The head of the 3 ← 0 band of ⁶⁶Zn⁷⁹Br

For the ²Σ⁺ state of ⁶⁶Zn⁷⁹Br, with electron spin ignored, let ρ = r/(2.308 Å) > 0 be the scaled bond length and z = 1 − 1/ρ. At rotational quantum number J, in cm⁻¹,

H_J = 0.0881(−d²/dρ² + J(J + 1)/ρ²) + V, V = 216100z² − 250000z³ − 211000z⁴ − 1798000z⁵ + 15000000z⁶.

The constant B = 0.0881 belongs to the reduced mass 35.92 u. V was fitted to CCSD(T)/def2-TZVPP energies from 2.12 to 2.67 Å (rms error 1 cm⁻¹ about its unrounded minimum) and made to keep a single well outside that range; the rounded numbers define H_J.

Its eigenvalues are E(v, J), v = 0, 1, …. The R branch has lines R(J) = E(3, J + 1) − E(0, J). Find a J at which they stop rising and turn back, and prove it. All claims are about this model, not about experiment.

Bounds, including derived ones, are rounded outwards (lower ones down, upper ones up). Widths come from the rounded bounds, not all of which are printed.

An uncertified grid solution has rotational constants B₀ = 0.087917 and B₃ = 0.086793. With m = J + 1 the lines are then near 816.96 + 0.17471m − 0.001124m², highest at J ≈ 76.7. The centrifugal term −4Dm³, with D = 0.0881²/216100 = 3.59×10⁻⁸, moves this to 75.6, and the grid's own lines peak at J = 75. A proof needs opposite signs for

R(75) − R(74) = E(3, 76) − E(3, 75) − E(0, 75) + E(0, 74),
R(76) − R(75) = E(3, 77) − E(3, 76) − E(0, 76) + E(0, 75).

Upper bounds alone decide neither. Sharp lower bounds up to v = 3 need a rough one on v = 4. Sturm's theorem gives V ≥ 166700z² on z < 1. This Kratzer potential has the exact levels 166700·(1 − g/n²), with g = 166700/0.0881 = 1892167.99 and n = v + ½ + √(g + (J + ½)²). Hence E(4, 74) ≥ 1568.1 (n = 1382.076946), E(4, 75) ≥ 1581.1 (n = 1382.131388), E(4, 76) ≥ 1594.3 (n = 1382.186554) and E(4, 77) ≥ 1607.6 (n = 1382.242444).

At J = 76, the 4 functions ρ^(1551.3 + k) exp(−1540ρ), k = 0, 1, 2, 3, have Ritz values θ = 651.0014, 923.0313, 1193.2568, 1461.7137, rounded up. The residuals (H − θᵢ)φᵢ of the Ritz vectors have the Gram matrix

G ≈ [1.08783, −7.46830, 0.0869301, 0.780674; −7.46830, 51.7691, −7.16805, 2.61122; 0.0869301, −7.16805, 136.498, −21.0348; 0.780674, 2.61122, −21.0348, 271.686].

The distances to 1594.3 are d = 943.299, 671.269, 401.043, 132.586. Lehmann's lower bounds are the eigenvalues of the matrix form of Temple's formula,

θᵢδᵢⱼ − Gᵢⱼ/√(dᵢdⱼ) ≈ [651.0002, 0.0094, −0.0001, −0.0022; 0.0094, 922.9541, 0.0138, −0.0088; −0.0001, 0.0138, 1192.9164, 0.0912; −0.0022, −0.0088, 0.0912, 1459.6645],

namely E(0, 76) ≥ 651.0001, E(1, 76) ≥ 922.9541, E(2, 76) ≥ 1192.9163 and E(3, 76) ≥ 1459.6645.

The table's first two rows take their upper bounds from ρ^1551.3 to ρ^1554.3, times exp(−1540ρ), and each later row adds one power at either end. Widths of enclosures are relative to 2B = 0.1762, the spacing of lines near the band's origin. Bounds that are not printed are kept to 7 decimals. Lehmann's times leave out optimizing the Kratzer potential and the exponents.

lower bounds | width of E(0, 76) | width of E(3, 76) | R(75) − R(74) | R(76) − R(75) | time
Kratzer | 9330% | 60500% | [−123, 124] | [−123, 123] | 200 ms
Lehmann, 4 functions | 0.74% | 1160% | [−2.1, 2.1] | [−2.1, 2.1] | 30 ms
Lehmann, 6 functions | 0.0014% | 1150% | [−2.1, 2.1] | [−2.1, 2.1] | 30 ms
Lehmann, 8 functions | 5.7×10⁻⁵% | 1.7% | [−0.0009, 0.0051] | [−0.0032, 0.0028] | 40 ms
Lehmann, 10 functions | 5.7×10⁻⁵% | 0.029% | [0.002063, 0.002161] | [−0.00028, −0.00016] | 50 ms
Lehmann, 12 functions | 5.7×10⁻⁵% | 0.00096% | [0.0021120, 0.0021155] | [−0.0002210, −0.0002174] | 50 ms
Lehmann, 14 functions | 5.7×10⁻⁵% | 5.7×10⁻⁵% | [0.0021136, 0.0021140] | [−0.0002194, −0.0002190] | 60 ms

Both signs are first decided with 10 functions. The last row gives

J | E(0, J) | E(3, J + 1) | R(J)
74 | [624.5734530, 624.5734531] | [1448.2455163, 1448.2455164] | [823.6720632, 823.6720634]
75 | [637.7002024, 637.7002025] | [1461.3743795, 1461.3743796] | [823.6741770, 823.6741772]
76 | [651.0003215, 651.0003216] | [1474.6742794, 1474.6742795] | [823.6739578, 823.6739580]

So the R branch of ⁶⁶Zn⁷⁹Br turns back at J = 75, about 6.71 cm⁻¹ above the band's origin. The rigid estimate 76.7 is 2 lines too late, and the corrected one, 75.6, is 1 line too late.

Gaps and ratios use the printed bounds unless stated. Intermediate decimals and uncertified values are each rounded from full precision.